Envelope bounds from Coulomb and oscillator tangents

(a) A particle in three dimensions has H = −∇² + V with V = 4√(r² + 1) − 4/(r + 1) (ħ²/2m = 1). E(n, ℓ) is the level with n radial nodes and angular momentum ℓ. Enclose E(0, 2), E(1, 0) and E(2, 1).
(b) As in (a), with V = 4√(r² + 1) − 8/(r + 1).

Bounds are rounded outwards (lower ones down, upper ones up). Percentage gaps come from the rounded numbers as printed.

(a) Here V′ = 4/(r + 1)² + 4r/√(r² + 1), and
  (r²V′)′ = 4r²(2r² + 3)/(r² + 1)^(3/2) + 8r/(r + 1)³ ≥ 0
  (V′/r)′ = −4r/(r² + 1)^(3/2) − 4(3r + 1)/(r²(r + 1)³) ≤ 0
So V is convex in −1/r and concave in r². It lies above each tangent A − Z/r, with levels A − Z²/(2n + 2ℓ + 2)², and below each tangent B + ω²r², with levels B + ω(4n + 2ℓ + 3).

E(0, 2). The best Coulomb contact solves r³V′ = 18, near r = 1.65. At r = 5/3, Z = r²V′ = 25/16 + 250√34/153 and A = V + rV′ = 118√34/51 − 9/16, so E ≥ 118√34/51 − 9/16 − (25/96 + 125√34/459)² > 9.51. For the oscillator r³V′ = 49/2 near 1.83. At r = 7/4, ω² = V′/(2r) = 128/847 + 8√65/65 and B = V − rV′/2 = 81√65/130 − 232/121, so E ≤ 81√65/130 − 232/121 + 7√(128/847 + 8√65/65) < 10.60.

E(1, 0). The best Coulomb contact solves r³V′ = 8, near r = 1.27. At r = 4/3, Z = r²V′ = 15424/2205 and A = V + rV′ = 7496/735, so E ≥ 7496/735 − (3856/2205)² > 7.14. For the oscillator r³V′ = 49/2 near 1.83. At r = 2, ω² = V′/(2r) = 1/9 + 2√5/5 and B = V − rV′/2 = 12√5/5 − 16/9, so E ≤ 12√5/5 − 16/9 + 7√(1/9 + 2√5/5) < 10.61.

E(2, 1). The best Coulomb contact solves r³V′ = 32, near r = 2.00. At r = 2, Z = r²V′ = 16/9 + 32√5/5 and A = V + rV′ = 36√5/5 − 4/9, so E ≥ 36√5/5 − 4/9 − (2/9 + 4√5/5)² > 11.61. For the oscillator r³V′ = 169/2 near 2.75. At r = 3, ω² = V′/(2r) = 1/24 + √10/5 and B = V − rV′/2 = 11√10/5 − 11/8, so E ≤ 11√10/5 − 11/8 + 13√(1/24 + √10/5) < 16.26.

The bounds, and their gap as a share of the state's kinetic energy, are
level | lower | upper | numerical (uncertified) | kinetic energy (uncertified) | gap
E(0, 2) | 9.51 | 10.60 | 10.327 | 3.57 | 31%
E(1, 0) | 7.14 | 10.61 | 9.962 | 3.43 | 101%
E(2, 1) | 11.61 | 16.26 | 15.308 | 5.23 | 89%

(b) Here V′ = 8/(r + 1)² + 4r/√(r² + 1), and
  (r²V′)′ = 4r²(2r² + 3)/(r² + 1)^(3/2) + 16r/(r + 1)³ ≥ 0
  (V′/r)′ = −4r/(r² + 1)^(3/2) − 8(3r + 1)/(r²(r + 1)³) ≤ 0
So V is convex in −1/r and concave in r².

E(0, 2). The best Coulomb contact solves r³V′ = 18, near r = 1.58. At r = 3/2, Z = r²V′ = 72/25 + 27√13/13 and A = V + rV′ = 44√13/13 − 32/25, so E ≥ 44√13/13 − 32/25 − (12/25 + 9√13/26)² > 7.93. For the oscillator r³V′ = 49/2 near 1.76. At r = 5/3, ω² = V′/(2r) = 27/80 + 3√34/17 and B = V − rV′/2 = 43√34/51 − 63/16, so E ≤ 43√34/51 − 63/16 + 7√(27/80 + 3√34/17) < 9.17.

E(1, 0). The best Coulomb contact solves r³V′ = 8, near r = 1.19. At r = 5/4, Z = r²V′ = 200/81 + 125√41/164 and A = V + rV′ = 66√41/41 − 128/81, so E ≥ 66√41/41 − 128/81 − (50/81 + 125√41/656)² > 5.35. For the oscillator r³V′ = 49/2 near 1.76. At r = 5/3, ω² = V′/(2r) = 27/80 + 3√34/17 and B = V − rV′/2 = 43√34/51 − 63/16, so E ≤ 43√34/51 − 63/16 + 7√(27/80 + 3√34/17) < 9.17.

E(2, 1). The best Coulomb contact solves r³V′ = 32, near r = 1.93. At r = 2, Z = r²V′ = 32/9 + 32√5/5 and A = V + rV′ = 36√5/5 − 8/9, so E ≥ 36√5/5 − 8/9 − (4/9 + 4√5/5)² > 10.22. For the oscillator r³V′ = 169/2 near 2.69. At r = 3, ω² = V′/(2r) = 1/12 + √10/5 and B = V − rV′/2 = 11√10/5 − 11/4, so E ≤ 11√10/5 − 11/4 + 13√(1/12 + √10/5) < 15.21.

The bounds, and their gap as a share of the state's kinetic energy, are
level | lower | upper | numerical (uncertified) | kinetic energy (uncertified) | gap
E(0, 2) | 7.93 | 9.17 | 8.820 | 3.88 | 32%
E(1, 0) | 5.35 | 9.17 | 8.308 | 3.73 | 102%
E(2, 1) | 10.22 | 15.21 | 14.027 | 5.50 | 91%